Weighted Anderson clusters for a spin-½ Heisenberg strip with three sites, one triangle and one square per cell

Each cell n ∈ ℤ has spins aₙ, bₙ and cₙ of length ½ (ħ = 1), and

H = Σₙ [aₙ·bₙ + aₙ·cₙ + aₙ·aₙ₊₁ + 0.25 bₙ·cₙ + cₙ·aₙ₊₂].

Bound the ground-state energy per cell, e, by sharing each coupling among its copies in a finite cluster, equally and then optimally.

Gaps come from the printed, rounded bounds.

If the translates of K add up to H, then e is at least K's lowest level. All bounds are verified and rounded outwards. On the consecutive sites c₁, a₂, b₂, c₂, a₃ (written c₁…a₃), equal shares give

K = a₂·b₂ + a₂·c₂ + a₂·a₃ + (1/4) b₂·c₂ + c₁·a₃.

The sectors of K begin at −1.7921 for total spin ½ (5 multiplets), −1.023 for 3/2 (4) and 1.0625 for 5/2 (1). So e ≥ −1.793.

On b₁…a₃, equal shares give

K = a₂·b₂ + a₂·c₂ + a₂·a₃ + (1/8) (b₁·c₁ + b₂·c₂) + c₁·a₃.

The sectors of K begin at −1.810 for total spin 0 (5 multiplets), −1.833 for 1 (9), −1.024 for 2 (5) and 1.0625 for 3 (1). So e ≥ −1.833.

The lowest multiplet has ⟨b₁·c₁⟩ = −0.11 and ⟨b₂·c₂⟩ = 0.25. To first order, moving part of a positive coupling to a copy with a higher mean raises the level. Optimizing and rounding gives

K = a₂·b₂ + a₂·c₂ + a₂·a₃ − 0.58 b₁·c₁ + 0.83 b₂·c₂ + c₁·a₃.

The sectors of K begin at −1.740 for total spin 0, −1.733 for 1, −1.018 for 2 and 1.0625 for 3. So e ≥ −1.740.

Matrix-product states of bond dimension χ give e ≤ −1.203 (χ = 2), −1.298 (χ = 4), −1.308 (χ = 8), −1.313 (χ = 16) and −1.314 (χ = 32 to 48). For 12 of the 25 clusters tried, picked by their results, the table has the lower bound with equal shares, that level's total spin, and the bound with optimized shares. A gap is the distance to −1.314 as a fraction of |e| ≈ 1.314.

cluster | spins | states | equal shares | total spin | gap | optimized | gap | time
c₁…a₃ | 5 | 32 | −1.793 | ½ | 36% | −1.793 | 36% | 0.01 s
c₁…b₃ | 6 | 64 | −1.718 | 0 | 31% | −1.717 | 31% | 0.02 s
c₁…c₃ | 7 | 128 | −1.524 | ½ | 16% | −1.4375 | 9.4% | 0.05 s
c₁…a₄ | 8 | 256 | −1.507 | 1 | 15% | −1.380 | 5.0% | 0.1 s
b₁…a₄ | 9 | 512 | −1.564 | ½ | 19% | −1.370 | 4.3% | 0.2 s
a₁…a₄ | 10 | 1024 | −1.525 | 1 | 16% | −1.368 | 4.1% | 0.5 s
b₁…b₄ | 10 | 1024 | −1.524 | 0 | 16% | −1.370 | 4.3% | 0.5 s
c₁…c₄ | 10 | 1024 | −1.430 | 0 | 8.8% | −1.376 | 4.7% | 0.4 s
c₁…a₅ | 11 | 2048 | −1.454 | ½ | 11% | −1.363 | 3.7% | 2 s
c₁…b₅ | 12 | 4096 | −1.429 | 0 | 8.8% | −1.362 | 3.7% | 5 s
a₁…a₅ | 13 | 8192 | −1.470 | ½ | 12% | −1.356 | 3.2% | 7 s
c₁…a₆ | 14 | 16384 | −1.414 | 1 | 7.6% | −1.343 | 2.2% | 16 s

So −1.343 ≤ e ≤ −1.314. The lower bound comes from the row c₁…a₆, by a separate certificate that is not printed. Optimized, c₁…a₄ already beats the −1.414 of 14 spins with equal shares. On c₁…a₅ optimizing gains 0.091. With the rest kept equal, reweighting aₙ·bₙ, aₙ·cₙ, aₙ·aₙ₊₁ and cₙ·aₙ₊₂ alone recovers 88% of the unrounded gain; bₙ·cₙ alone, 12%.

On c₁…a₆, the rounded shares below, listed from left to right, prove e ≥ −1.344. This cluster's −1.343 in the table above uses the shares before rounding. At the optimum, some state of the lowest level gives all copies of a term one mean. The means are uncertified.

term | copies' means at equal shares | new shares | common mean at the optimum | trial state
aₙ·bₙ | −0.54, −0.40, −0.44, −0.39 | 0.02, 0.25, 0.35, 0.38 | −0.410 | −0.418
aₙ·cₙ | −0.38, −0.34, −0.26, −0.39 | 0.04, 0.29, 0.32, 0.35 | −0.362 | −0.344
aₙ·aₙ₊₁ | −0.24, −0.25, −0.25, −0.26 | 0.12, 0.31, 0.39, 0.18 | −0.255 | −0.247
bₙ·cₙ | 0.23, 0.23, 0.17, 0.25 | −0.06, −0.1, 0.21, 0.2 | 0.233 | 0.229
cₙ·aₙ₊₂ | −0.40, −0.37, −0.35, −0.62 | 0.22, 0.34, 0.42, 0.02 | −0.374 | −0.362

Periodic rings have the uncertified energies per cell −1.0824 for 3 cells (above [−1.343, −1.314]), −1.3559 for 4 (below) and −1.2288 for 5 (above).

With coupling J on aₙ·bₙ, aₙ·cₙ, aₙ·aₙ₊₁ and cₙ·aₙ₊₂, the cluster b₁…a₃ has these rounded best shares. The upper bounds use χ ≤ 16.

J | equal-share bound | shares of bₙ·cₙ | e ≥ | e ≤
0.25 | −0.457 | 0.05, 0.2 | −0.427 | −0.333
0.5 | −0.910 | −0.15, 0.4 | −0.849 | −0.628
1.5 | −2.759 | −1, 1.25 | −2.634 | −1.998
2 | −3.686 | −1.4, 1.65 | −3.528 | −2.684